The electron repulsion of H₂GaCl from density matrices under an energy cap

H₂GaCl is planar (yz), with Ga–Cl in that order along the twofold axis z. It has Ga–H = 1.56 Å, Ga–Cl = 2.17 Å and ∠HGaCl = 115°. Ĥ is the Coulomb Hamiltonian of 8 electrons (42 more are frozen) in 8 orbitals: 5b₂² 13a₁² 5b₁² 6b₂² of Hartree–Fock (RHF) in cc-pVDZ, and the 4 virtual combinations closest to the STO-3G space. Its rounded integrals define a finite-basis problem, not the continuum one. Energies are in mEh, with totals counted from E(RHF) = −2383.928 Eh. The Fock levels are 5b₂ −484 (37% on Cl), 13a₁ −473 (59% on Cl), 5b₁ −452 (95% on Cl), 6b₂ −425 (60% on Cl), 6b₁ 120 (95% on Ga), 14a₁ 242 (56% on Ga), 15a₁ 364 (63% on Ga) and 7b₂ 547 (58% on Ga). Percentages are uncertified weights of orbitals on sets of like atoms and, below, of vectors in excitations i → a of the RHF determinant (only the largest are listed).

ψ is the lowest of 480 ¹A₁ states (in C₂v), and A is the electron repulsion, Σ1/r_ij over pairs of the 8 active electrons (in Eh). Operators are projected on these states. Enclose ⟨A⟩ in ψ by semidefinite programs over the 337 elements of the one- and two-electron density matrices, given the electron number N, the spin S and an upper bound U on the energy. Bounds are rounded outwards. Widths are taken from the printed bounds; other table entries, intermediate steps and diagnostics use unrounded values.

On the ¹A₁ states, verified factorizations give A₋ = 7.42 ≤ A ≤ A₊ = 10.31. Every state has ⟨O†O⟩ ≥ 0 for O ~ aa (D), a†a† (Q) and a†a (G), and ⟨O†O + OO†⟩ ≥ 0 for aaa (T1) and a†aa (T2). For O ~ a†a that keep its spin and spatial symmetry, the eigenstate ψ also obeys 7 Brillouin equations ⟨[Ĥ, O]⟩ = 0 (B) and, being the lowest, stability, ⟨[O†, [Ĥ, O]]⟩ ≥ 0 (St). So ⟨A⟩ lies between the extremes of A over all density matrices that pass these tests and have ⟨Ĥ⟩ ≤ U; no gap is needed. With U = −22.42, from full CI, verified dual solutions give these intervals, whose widths are in units of 0.0664, the distance from RHF's 8.7138 to the uncertified true 8.6474:
conditions | largest block | seconds | energy ≥ | ⟨A⟩ | width
D and occupations ≤ 2 | 15 | 0.41 | −1696 | [4.62, 9.08] | 67
DQ | 15 | 0.54 | −57 | [8.05, 8.81] | 11
DQG | 22 | 1.3 | −25.4 | [8.55, 8.72] | 2.6
DQG + B | 22 | 1.2 | −25.4 | [8.600, 8.666] | 0.99
DQG + T1 + T2 | 144 | 29 | −22.471 | [8.637, 8.657] | 0.30
DQG + T1 + T2 + B | 144 | 27 | −22.471 | [8.6433, 8.6508] | 0.11

B removes 61% of the DQG width. It cannot raise the energy bound, since the relaxed set is closed under orbital rotations. T1 and T2 take the distance from that bound to U from 2.98 to 0.051, for which a square-root law predicts a width of 0.17×√(0.051/2.98) ≈ 0.022; it is 0.02. Keeping occupations between 0 and 2, DQG + B gives [8.56, 8.68] without D, [8.587, 8.669] without Q and [8.12, 8.68] without G.

On states of this N and S, with the squares O†O sorted by O's spin, the DQG certificates read, with rounded multipliers, A − 8.55 ⪰ 0.0133(U − Ĥ) + squares, whose mean in ψ includes 61% from singlet G, 15% from triplet G and 11% from singlet D; and 8.72 − A ⪰ 0.0132(U − Ĥ) + squares, whose mean in ψ includes 57% from singlet G, 19% from triplet G and 12% from singlet D. DQG's extreme one-electron density matrices (uncertified) differ most in:
element | at the minimum | in ψ | at the maximum
13a₁–14a₁ | 0.060 | 0.002 | −0.063
5b₁–6b₁ | 0.100 | 0.035 | −0.013
6b₂–7b₂ | 0.048 | 0.015 | −0.008
13a₁–15a₁ | 0.015 | 0.003 | −0.014
The minimum has |⟨[Ĥ, O]⟩| = 81 for the rotation of 13a₁ into 14a₁, and a violated doublet T2 condition, led by a†(6b₂) a(5b₂) a(14a₁). The maximum has |⟨[Ĥ, O]⟩| = 83 for the rotation of 13a₁ into 14a₁, and a violated doublet T2 condition, led by a†(6b₂) a(5b₂) a(14a₁).

Looser caps give these intervals, beside the extremes over genuine states under the same cap:
cap U | all ¹A₁ states (uncertified) | DQG | DQG + B | DQG + B + St
none | – | [7.35, 10.32] | [7.41, 10.24] | [7.41, 9.50]
0 (RHF) | [8.44, 8.86] | [8.40, 8.86] | [8.52, 8.72] | [8.52, 8.72]
−21.8 (CISD) | [8.612, 8.682] | [8.55, 8.72] | [8.596, 8.669] | [8.596, 8.669]
−22.42 (full CI) | [8.6433, 8.6514] | [8.55, 8.72] | [8.600, 8.666] | [8.600, 8.666]

Under the RHF cap, DQG + B gives a narrower interval than perfect knowledge of which density matrices belong to states would. With no cap, B and St leave 70% of DQG's interval, and B alone 95%. The RHF value, 8.713801, is first excluded by DQG + B, and DQG + T1 + T2 + B proves that correlation in this space lowers ⟨A⟩ by 0.0630 to 0.0706 Eh.